Two protons and six neutrons in the 0f7/2 shell with a delta force: bounds on the lowest I = 0, T = 2 level

Two protons and six neutrons occupy one j = 7/2 orbit, a finite basis of 16 states, as in the simplest model of ⁴⁸Ti on a ⁴⁰Ca core. In MeV,
H = −2 n₀ − 0.52 n₁ − 0.48 n₂ − 0.25 n₃ − 0.23 n₄ − 0.23 n₅ − 0.12 n₆ − 0.41 n₇,
where n_J counts the pairs of angular momentum J = 0, …, 7 (isospin 1 for even J, 0 for odd). The pair energies are those of an attractive contact force whose spin-triplet strength is 0.5 times its singlet strength, scaled and rounded. Bound E, the lowest of the three levels with total spin I = 0 and isospin T = 2.

After allowing for any numerical error, bounds are rounded outwards (lower ones down, upper ones up), and the certificate's collected terms down. Gaps and percentages come from the printed numbers.

⟨H⟩ depends only on the mean n_J ≥ 0, so minimizing it under any conditions that every state obeys bounds E from below. There are 8·7/2 = 28 pairs, so E ≥ 28·(−2) = −56. Written as a sum over pairs, T² fixes Y = n₀ + n₂ + n₄ + n₆ at T(T + 1)/2 + 3·8·6/8 = 21. Likewise I² fixes X = 2 n₁ + 6 n₂ + 12 n₃ + 20 n₄ + 30 n₅ + 42 n₆ + 56 n₇ at I(I + 1) + 8·6·j(j + 1) = 756. These sum rules give −28.58, at n₀ = 37/3, n₆ = 26/3 and n₇ = 7.

The square of the rank-k multipole operator (k = 2, …, 7) can't be negative. Recoupled into pairs, it is G_k = 8 + 2 Σ R_k(J) n_J ≥ 0, with R_k(J) = −8(−1)^J{7/2 7/2 J; 7/2 7/2 k} (a 6j symbol). The isovector one (k ≥ 1) is G′_k = 24 + 2 (Σ_(J even) − 3 Σ_(J odd)) R_k(J) n_J ≥ 0. The SO(5) quasi-spin Casimir gives n₀ = [(8 − v)(14 − v)/4 + t(t + 1) − 6]/8 at seniority v and reduced isospin t. State counting allows (v, t) = (0, 0) and (4, 0), with n₀ = 11/4 and 1/2, so 1/2 ≤ n₀ ≤ 11/4.

Of these 15 inequalities the minimum violates eight. Each step imposes the violated one that raises the bound most. Only the closest runners-up are named, and bounds come from the unrounded minima.
1. Imposing n₀ ≤ 11/4 gives E ≥ −14.59, at n₀ = 11/4, n₂ = 805/72, n₆ = 509/72 and n₇ = 7. In its place, G₇ (which was −17) would give −19.23, G₅ (which was −19) would give −20.27 and G₃ (which was −23) would give −20.38.
2. G₇ = 8 − (12870 n₀ − 10010 n₁ + 6006 n₂ − 2730 n₃ + 910 n₄ − 210 n₅ + 30 n₆ − 2 n₇)/6435 is −7.97 there. Imposing G₇ ≥ 0 gives E ≥ −13.43, at n₀ = 11/4, n₁ ≈ 2.702, n₂ ≈ 7.128, n₆ ≈ 11.122 and n₇ ≈ 4.298. In its place, G′₁ (which was −28) would give −13.73 and G₃ (which was −2.9) would give −14.35.
3. G₃ = 8 − (462 n₀ + 286 n₁ + 22 n₂ − 186 n₃ − 202 n₄ + 6 n₅ + 238 n₆ − 98 n₇)/231 is −11.2 there. Imposing G₃ ≥ 0 gives E ≥ −13.13, at n₀ = 11/4, n₁ ≈ 1.786, n₂ = 299/64, n₄ = 401/64, n₆ = 117/16 and n₇ ≈ 5.214. In its place, G′₇ (which was −0.82) would give −13.39.
4. G′₁ = 24 − (126 n₀ − 354 n₁ + 102 n₂ − 234 n₃ + 46 n₄ − 18 n₅ − 42 n₆ + 294 n₇)/63 is −3.06 there. Imposing G′₁ ≥ 0 gives E ≥ −12.98, at n₀ = 11/4, n₁ ≈ 2.01, n₂ = 326/81, n₄ = 61/9, n₆ ≈ 7.45 and n₇ ≈ 4.99.
5. G₅ = 8 − (6006 n₀ + 286 n₁ − 3146 n₂ + 78 n₃ + 2678 n₄ − 2178 n₅ + 742 n₆ − 98 n₇)/3003 is −1.20 there. Imposing G₅ ≥ 0 gives E ≥ −12.91, at n₀ = 11/4, n₁ = 3/2, n₂ ≈ 4.52, n₃ = 5/8, n₄ = 167/28, n₆ = 559/72 and n₇ = 39/8.
Now all 15 hold. For a certificate, subtract the conditions with rounded multipliers, collect terms, and give all 28 pairs the lowest coefficient:
H ≥ H − 0.9852 (11/4 − n₀) − 0.1424 G₃ − 0.07157 G′₁ − 0.0556 G₅ − 0.2871 (Y − 21) − 0.01115 (X − 756)
≥ 8.4475 − 0.7628 n₀ − 0.7629 n₁ − 0.7629 n₂ − 0.7629 n₃ − 0.7628 n₄ − 0.6216 n₅ − 0.7627 n₆ − 0.7627 n₇
≥ 8.4475 − 28·0.7629 ≥ −12.92. The unrounded certificate, which isn't printed, proves the stronger −12.91.
Leaving out one group at a time, the linear program falls to −13.73 without the odd-rank G_k and to −13.13 without the G′_k, and can spare seniority or the even-rank G_k.

Trial states in this sector bound E from above. The one of seniority 0, with n_J ≈ 2.75, 0.58, 3.38, 1.36, 6.08, 2.14, 8.79, 2.92, gives E ≤ −11.90. One of greatest G₂, with n_J ≈ 2.07, 0.78, 4.56, 1.65, 5.66, 1.06, 8.71, 3.51, gives E ≤ −11.17. The best I = 0, T = 2 vector in 72 determinants (20 ms), with n_J ≈ 2.72, 0.68, 3.51, 1.29, 6.07, 1.94, 8.70, 3.09, gives E ≤ −11.956. The best vector's excess of 0.964 MeV over −12.92 comes from the certificate's terms (multiplier times value in the unrounded state), led by 0.07157·8.95 for G′₁ (66%), 0.1413·1.94 for n₅ (28%) and 0.9852·0.0282 for (11/4 − n₀) (3%). The other 3% is rounding and smaller terms.

For O of the form a†a†a† (T1) or a†a†a (T2), the three-body terms of O†O + OO† ≥ 0 cancel, which leaves 37 matrix conditions on the n_J, of size ≤ 8. Step 5 violates 18, above all T2 at rank 3/2 and isospin 1/2. That one implies −39 n₀ − 105 n₁ + 79 n₂ + 44 n₃ + 2 n₄ + 144 n₅ − 28 n₆ − 28 n₇ ≥ 0, where step 5 has −222, and this cut alone gives −12.53. With all 37, a minimum (uncertified) has n_J ≈ 2.70, 0.74, 3.60, 1.22, 6.07, 1.82, 8.63, 3.21.
conditions | E ≥ | gap | time
sum rules | −28.58 | 462% | <1 ms
linear program | −12.91 | 26% | 2 ms
+ T1 | −12.37 | 11% | 30 ms
+ T2 | −11.989 | 0.92% | 70 ms
Gaps to the upper bound are shares of the 3.602 MeV of binding below −8.354, the mean energy of all T = 2 states. So −11.989 ≤ E ≤ −11.956 MeV, with the lower bound from the T2 row, whose own certificate isn't printed.

For 8 nucleons and I = 0, each isospin has its own value of Y, and so its own two lower bounds and upper bound:
T | levels | linear program | + T1, T2 | E ≤
0 | 6 | −14.51 | −13.69 | −13.67
1 | 2 | −10.52 | −9.53 | −8.39
2 | 3 | −12.91 | −11.99 | −11.95
4 | 1 | −8.03 | −8.03 | −8.02
This proves that T = 0 lies lowest, by at least 1.68 MeV.